Zero-energy scattering off a soft barrier

(a) In three dimensions H = −∇² + V (ħ²/2m = 1), with V = 100r² − 100r³ for r < 1 and V = 0 beyond. The regular zero-energy solution with ℓ = 0 has the radial part 1 − a/r outside. Enclose a.
(b) The regular zero-energy solution with ℓ = 1 has the radial part r(1 − a/r³) outside. The rest is as in (a).
(c) The regular zero-energy solution with ℓ = 2 has the radial part r²(1 − a/r⁵) outside. The rest is as in (a).

Bounds are rounded outwards (lower ones down, upper ones up). Gaps and percentages come from the rounded numbers as printed.

(a) Write that part as f. Then f + Kf = 1, where K takes each rⁿ in Vf to (n + 3 − rⁿ⁺²)/((n + 2)(n + 3)). K is positive for the product (f, g) = ∫Vfg r²dr, and a = (1, (1 + K)⁻¹1). The Born terms are mₖ = (1, Kᵏ1).

m₀ = (1, 1) = 20 − 50/3 = 10/3. As K ≥ 0, a ≤ 10/3 < 3.3334.

K1 = 5 − 5r⁴ + 10r⁵/3, so m₁ = (1, K1) = 100 − 250/3 − 500/9 + 250/3 − 1000/33 = 1400/99. Schwinger's a ≥ 2(1, g) − (g, (1 + K)g) with constant g gives a ≥ m₀²/(m₀ + m₁) = (10/3)²/(1730/99) = 110/173 > 0.6358.

m₂ = (K1, K1) = 500 − 1250/3 − 5000/9 + 2500/3 − 10000/33 + 2500/13 − 1250/3 + 8000/27 − 625/9 = 233875/3861. The same step on m₀ − a = (1, K(1 + K)⁻¹1) gives a ≤ m₀ − m₁²/(m₁ + m₂) = 10/3 − (1400/99)²/(26225/351) < 0.6568.

So 0.6358 ≤ a ≤ 0.6568, a gap of 3.2% of a itself. Numerically (uncertified) a ≈ 0.65204. On the same scale the lower bound misses it by 2.5%, and the upper bounds 3.3334 and 0.6568 by 411% and 0.73%. The partial sums of the Born series Σ(−1)ᵏmₖ are 3.33, −10.8 and 49.8, and it diverges, since its terms have begun to grow.

(b) Write that part as rf. Then f + Kf = 1, where K takes each rⁿ in Vf to ((n + 5)/3 − rⁿ⁺²)/((n + 2)(n + 5)). K is positive for the product (f, g) = (1/3)∫Vfg r⁴dr, and a = (1, (1 + K)⁻¹1).

m₀ = (1, 1) = 100/21 − 25/6 = 25/42. As K ≥ 0, a ≤ 25/42 < 0.5953.

K1 = 5/3 − 25r⁴/7 + 5r⁵/2, so m₁ = (1, K1) = 500/63 − 125/18 − 2500/231 + 2125/126 − 250/39 = 625/1001. Schwinger's a ≥ 2(1, g) − (g, (1 + K)g) with constant g gives a ≥ m₀²/(m₀ + m₁) = (25/42)²/(7325/6006) = 3575/12306 > 0.2905.

m₂ = (K1, K1) = 2500/189 − 625/54 − 25000/693 + 10625/189 − 2500/117 + 12500/441 − 3125/49 + 5625/119 − 625/54 = 2225000/3216213. The same step on m₀ − a = (1, K(1 + K)⁻¹1) gives a ≤ m₀ − m₁²/(m₁ + m₂) = 25/42 − (625/1001)²/(325625/247401) < 0.2991.

So 0.2905 ≤ a ≤ 0.2991, a gap of 2.9% of a itself. Numerically (uncertified) a ≈ 0.29774. On the same scale the lower bound misses it by 2.4%, and the upper bounds 0.5953 and 0.2991 by 100% and 0.46%. The partial sums of the Born series Σ(−1)ᵏmₖ are 0.595, −0.0291 and 0.663, and it diverges, since its terms have begun to grow.

(c) Write that part as r²f. Then f + Kf = 1, where K takes each rⁿ in Vf to ((n + 7)/5 − rⁿ⁺²)/((n + 2)(n + 7)). K is positive for the product (f, g) = (1/5)∫Vfg r⁶dr, and a = (1, (1 + K)⁻¹1).

m₀ = (1, 1) = 20/9 − 2 = 2/9. As K ≥ 0, a ≤ 2/9 < 0.22223.

K1 = 1 − 25r⁴/9 + 2r⁵, so m₁ = (1, K1) = 20/9 − 2 − 500/117 + 430/63 − 8/3 = 88/819. Schwinger's a ≥ 2(1, g) − (g, (1 + K)g) with constant g gives a ≥ m₀²/(m₀ + m₁) = (2/9)²/(30/91) = 182/1215 > 0.14979.

m₂ = (K1, K1) = 20/9 − 2 − 1000/117 + 860/63 − 16/3 + 12500/1377 − 15250/729 + 2720/171 − 4 = 1237324/21427497. The same step on m₀ − a = (1, K(1 + K)⁻¹1) gives a ≤ m₀ − m₁²/(m₁ + m₂) = 2/9 − (88/819)²/(3539668/21427497) < 0.15234.

So 0.14979 ≤ a ≤ 0.15234, a gap of 1.7% of a itself. Numerically (uncertified) a ≈ 0.152054. On the same scale the lower bound misses it by 1.5%, and the upper bounds 0.22223 and 0.15234 by 46% and 0.19%. The partial sums of the Born series Σ(−1)ᵏmₖ are 0.222, 0.115 and 0.173.